Band minimum with Rashba spin–orbit coupling and a Zeeman term, in a hexagonal lattice with plane group p3m1

A spin-½ particle in the infinite plane has H = p² + 1.5 p₁σy − 1.5 p₂σx + 0.5 σz + V, where p₁ and p₂ are the components of −i∇ along ∇x and across it (on the side of ∇y), and

V = −0.8 C₁
C₁ = sin(3x − 2y) − sin(3x − y) + sin(2x − 3y) − sin(2x + y) − sin(x − 3y) + sin(x + 2y)

The coordinates are the phases bᵢ·r of the cell's reciprocal basis, so ∇² = ∂x² + ∂x∂y + ∂y², with energies in units of ħ²b₁²/2m. Reciprocal vectors G = (h, j) have integer entries, and |G|² = h² + hj + j². Bound its least energy E₁ over all Bloch vectors.

Bounds are rounded outwards (lower ones down, upper ones up), and squared distances are rounded up. Percentages come from the printed numbers.

Term by term V ≥ −(0.8×6) = −4.8, and subdividing the cell proves V ≥ v = −4.16. First bound E₀, the least energy of p² + V, whose eigenfunction is positive and so fully symmetric.

function | t = p² | mean square
f₁ = 1 | 0 | 1
f₂ = cos x + cos y + cos(x − y) | 1 | 3/2
f₃ = cos(2x − y) + cos(x − 2y) + cos(x + y) | 3 | 3/2
f₄ = cos(3x − 2y) + cos(3x − y) + cos(2x − 3y) + cos(2x + y) + cos(x − 3y) + cos(x + 2y) | 7 | 3
f₅ = sin(3x − 2y) − sin(3x − y) + sin(2x − 3y) − sin(2x + y) − sin(x − 3y) + sin(x + 2y) | 7 | 3
f₆ = cos(4x − 2y) + cos(2x − 4y) + cos(2x + 2y) | 12 | 3/2
f₇ = cos 4x + cos 4y + cos(4x − 4y) | 16 | 3/2
f₈ = cos(5x − 4y) + cos(5x − y) + cos(4x − 5y) + cos(4x + y) + cos(x − 5y) + cos(x + 4y) | 21 | 3
f₉ = cos 5x + cos 5y + cos(5x − 5y) | 25 | 3/2
f₁₀ = cos(6x − 3y) + cos(3x − 6y) + cos(3x + 3y) | 27 | 3/2
f₁₁ = cos(6x − 4y) + cos(6x − 2y) + cos(4x − 6y) + cos(4x + 2y) + cos(2x − 6y) + cos(2x + 4y) | 28 | 3

C₁f₁ = f₅
Vf₁ = −0.8 f₅
C₁f₅ = 3 f₁ − f₂ + f₃ − f₄ + f₆ − f₇ + f₈ − f₉ + f₁₀ − (1/2) f₁₁
Vf₅ = −2.4 f₁ + 0.8 f₂ − 0.8 f₃ + 0.8 f₄ − 0.8 f₆ + 0.8 f₇ − 0.8 f₈ + 0.8 f₉ − 0.8 f₁₀ + 0.4 f₁₁

Orthogonal to f₁ and f₅, p² + V ≥ t + v ≥ 1 − 4.16 = −3.16. So E = −3.195 is a lower bound if the Schur complement of p² + V − E on f₁ and f₅ is nonnegative. Each other function lowers that by at most the product of its couplings over t + v − E, which leaves [[a, b], [b, c]], with
a = 3.195
c = 30.585 − 0.96/0.035 − 0.96/2.035 − 1.92/6.035 − 0.96/11.035 − 0.96/15.035 − 1.92/20.035 − 0.96/24.035 − 0.96/26.035 − 0.48/27.035 ≥ 2.0252
b = −2.4
As a > 0 and ac ≥ b², E₀ ≥ −3.195. From above, f₁ + u f₅ has energy (−4.8 u + 21 u²)/(1 + 3 u²), and u = 0.11 gives E₀ ≤ −0.264. More functions give −0.2948 ≤ E₀ ≤ −0.2947.

Without V the least energy is min [p² − √(2.25 p² + 0.25)] = −97/144, so E₁ ≥ −4.834. Multiplying the minimizing spinor plane wave by that eigenfunction gives E₁ ≤ E₀ − 97/144 ≤ −0.968. Completing squares, H = (p₁ + 0.75σy)² + (p₂ − 0.75σx)² − 1.125 + 0.5σz + V. A gauge field, even a matrix one, can't bring the kinetic energy below that of the spinor's modulus, so this diamagnetic inequality gives E₁ ≥ E₀ − 1.125 − 0.5 ≥ −1.920. Or give a share s of p² to the spin terms and the rest to V, and add the two parts' least energies. These rows include the best of s = 0.1, 0.2, …, 0.9:

s | spin part ≥ | lattice part ≥ | E₁ ≥
0.3 | −1.909 | −0.493 | −2.402
0.5 | −1.181 | −0.872 | −2.053
0.7 | −0.882 | −1.499 | −2.381

V's symmetries, with the spin turned to match and time reversed for each reflection, leave 1/6 of the zone, a triangle with corners Γ = (0, 0), K′ = (2/3, −1/3) and K = (1/3, 1/3). Keep 374 spinor waves, and use H ≥ p² − 1.5 |p| − 4.66 on the rest, with |p| ≥ |G| − max |k|, in a Schur complement at energy 0.4, to get a lower matrix. Cut the domain into cells, and let μ be the lower matrix's least eigenvalue at k, which is at most the lowest band there. For any point c, μ − |k − c|² is concave in k, so its least value at the corners bounds the whole cell. With rounded entries, eight triangles give E₁ ≥ −1.259:

corners | μ there | c | squared distance to c | least difference
Γ, (1/6, −1/12), (1/6, 1/6) | −1.233, −1.234, −1.235 | (0.09, 0.08) | 0.022, 0.021, 0.021 | −1.256
(1/6, −1/12), (1/3, −1/6), (1/6, 1/6) | −1.234, −1.235, −1.235 | (0.25, 0) | 0.021, 0.021, 0.021 | −1.256
(1/6, 1/6), (1/3, −1/6), (1/3, 1/12) | −1.235, −1.235, −1.236 | (0.25, 0) | 0.021, 0.021, 0.021 | −1.257
(1/6, 1/6), (1/3, 1/12), K | −1.235, −1.236, −1.236 | (0.25, 0.25) | 0.021, 0.021, 0.021 | −1.257
(1/3, −1/6), (1/2, −1/4), (1/2, 0) | −1.235, −1.236, −1.236 | (0.42, −0.09) | 0.021, 0.020, 0.022 | −1.258
(1/3, −1/6), (1/2, 0), (1/3, 1/12) | −1.235, −1.236, −1.236 | (0.42, −0.08) | 0.023, 0.020, 0.021 | −1.258
(1/3, 1/12), (1/2, 0), K | −1.236, −1.236, −1.236 | (0.42, 0.17) | 0.023, 0.022, 0.021 | −1.259
(1/2, −1/4), K′, (1/2, 0) | −1.236, −1.236, −1.236 | (0.58, −0.17) | 0.020, 0.021, 0.022 | −1.258

Ritz's value at K gives E₁ ≤ −1.235548. The slack is the distance to the best upper bound, as a share of E₀ − E₁ ≈ 0.941. Now bisect the worst cell repeatedly, each half keeping its parent's bound if that is better. Here the corner values and distances aren't rounded.

method | E₁ ≥ | slack | time
diamagnetic | −1.920 | 73% | –
sharing, s = 0.5 | −2.053 | 87% | –
one triangle | −1.346 | 12% | 0.3 s
eight triangles | −1.257 | 2.3% | 3.0 s
30 triangles | −1.2411 | 0.59% | 9.9 s
120 triangles | −1.2368 | 0.13% | 34 s
500 triangles | −1.235627 | 0.0084% | 150 s

So −1.235627 ≤ E₁ ≤ −1.235548. At Γ the band is at least −1.2329, so the minimum isn't there. The spin terms gain between 1.39 and 1.40 times what they do without V. At other couplings:

spin–orbit terms times | E₀ − E₁ | without V | a near-best k
0.5 | [0.538, 0.539] | 0.500 | (0, 0)
1 | [0.940, 0.941] | 0.674 | (0.33, 0.33)
1.5 | [1.830, 1.831] | 1.315 | (0.67, −0.33)